Temple's bound with a proved gap for quinoline in the Hubbard model

The molecule is C₉H₇N, with the SMILES c1ccc2ncccc2c1. Its 10 heavy atoms, numbered in that order, have one π orbital each, and the 11 bonds are 1–2–…–10, 1–10 and 4–9. The Hamiltonian is H = −t Σ hᵢⱼ + Σ εᵢnᵢ + U Σ nᵢ↑nᵢ↓, where hᵢⱼ = Σσ (c†ᵢσ cⱼσ + h.c.) hops along a bond. Here t = 1 and U = 0.5, so energies are in units of t. The site energy εᵢ is −0.5 on nitrogen 5, and 0 elsewhere.

With 10 π electrons and total spin 0, this finite lattice model has 19,404 multiplets, with energies E₀ ≤ E₁ ≤ …. We bound E₀ from both sides, using only products of the Hamiltonian with vectors.

Bounds are rounded outwards: lower ones (including Temple's ρ) down, and upper ones (the mean energies) up. Differences and percentages come from the printed numbers.

Temple's inequality says that a state with mean energy m and variance σ² gives E₀ ≥ m − σ²/(ρ − m), provided that m < ρ ≤ E₁. It follows from ⟨(H − E₀)(H − ρ)⟩ ≥ 0. A Ritz value for E₁ is an upper bound, so it can't serve as ρ. But the repulsion is positive, so no level Eⱼ falls as U grows, with the site energies held fixed, and at U = 0 all are known. The Hückel levels are −2.363, −1.669, −1.384, −1, −0.703, 0.527, 1, 1.232, 1.593 and 2.267. Listing their occupations from the lowest up, the free singlets begin:

level | occupations | energy
E₀ | 22222 | −14.238
E₁ | 222211 | −13.008
E₂ | 222121 | −12.711
E₃ | 2222101 | −12.535
E₄ | 221221 | −12.327
E₅ | 22221001 | −12.303

The free E₁ gives ρ = −13.008, but at U = 0.5 the best trial state has m = −13.021350, which leaves little room. So start from E₃ ≥ −12.535 and raise U in steps, with the start and the steps planned from the numerical low spectrum up to the final U. Eⱼ ≥ x means that at most j levels lie below x, so finding i of them in a window under x leaves at most j − i below the window, there and at all larger U. Residuals verify each value to 10⁻⁴ (0.1 s in all, without the planning).

U | known | eigenvalues found below that | conclusion
0.05 | E₃ ≥ −12.535 | −12.5821 | E₂ ≥ −12.583
0.15 | E₂ ≥ −12.583 | −12.6140 | E₁ ≥ −12.615

So ρ = −12.615 is valid at U = 0.5, whereas such a chain from E₂ is estimated to end near −12.74. The trial states are Lanczos vectors grown from the free ground singlet, which has Σ⟨nᵢ↑nᵢ↓⟩ = 0.252 + 0.242 + 0.256 + 0.229 + 0.370 + 0.201 + 0.254 + 0.217 + 0.251 + 0.244 = 2.516, and so m ≈ −14.238 + 0.5×2.516. The tridiagonal matrix begins with −12.98, −7.40, −6.66, −4.25, −4.25 on its diagonal and 0.46, 1.52, 2.87, 3.79 beside it. Lehmann's bound is Temple's for the vector of the same Krylov space that makes it highest. Widths are shares of the 0.0424 that m gains in all.

Lanczos steps | m ≥ E₀ | σ² | ρ − m | Temple | width | Lehmann | width
0 | −12.979 | 0.215 | 0.364 | −13.57 | 1394% | −13.57 | 1394%
1 | −13.0180 | 0.0157 | 0.4030 | −13.057 | 92% | −13.055 | 87%
2 | −13.02064 | 0.00364 | 0.40564 | −13.0297 | 21% | −13.0278 | 17%
3 | −13.0211 | 0.000955 | 0.4061 | −13.0235 | 5.7% | −13.0229 | 4.2%
4 | −13.02127 | 0.000372 | 0.40627 | −13.02219 | 2.2% | −13.02186 | 1.4%
6 | −13.021339 | 0.000063 | 0.406339 | −13.02150 | 0.38% | −13.021430 | 0.21%
8 | −13.021350 | 0.0000177 | 0.406350 | −13.021394 | 0.10% | −13.021371 | 0.050%

Taking E₀ ≈ −13.021350, after one step the upper bound is off by 0.0034 and Temple's by 0.036. The inequality allows the admixed states to sit at ρ, 0.406 above E₀, while their typical excitation energy σ²/(m − E₀) is 0.0157/0.0034 ≈ 4.6. The numerical E₁ ≈ −11.724 in place of ρ would narrow Temple's last bracket by a factor of 3.19. Temple's last bound is −13.021394, and Lehmann's best gives −13.021371 ≤ E₀ ≤ −13.021350. This singlet is nondegenerate, with the next at least 0.406350 higher.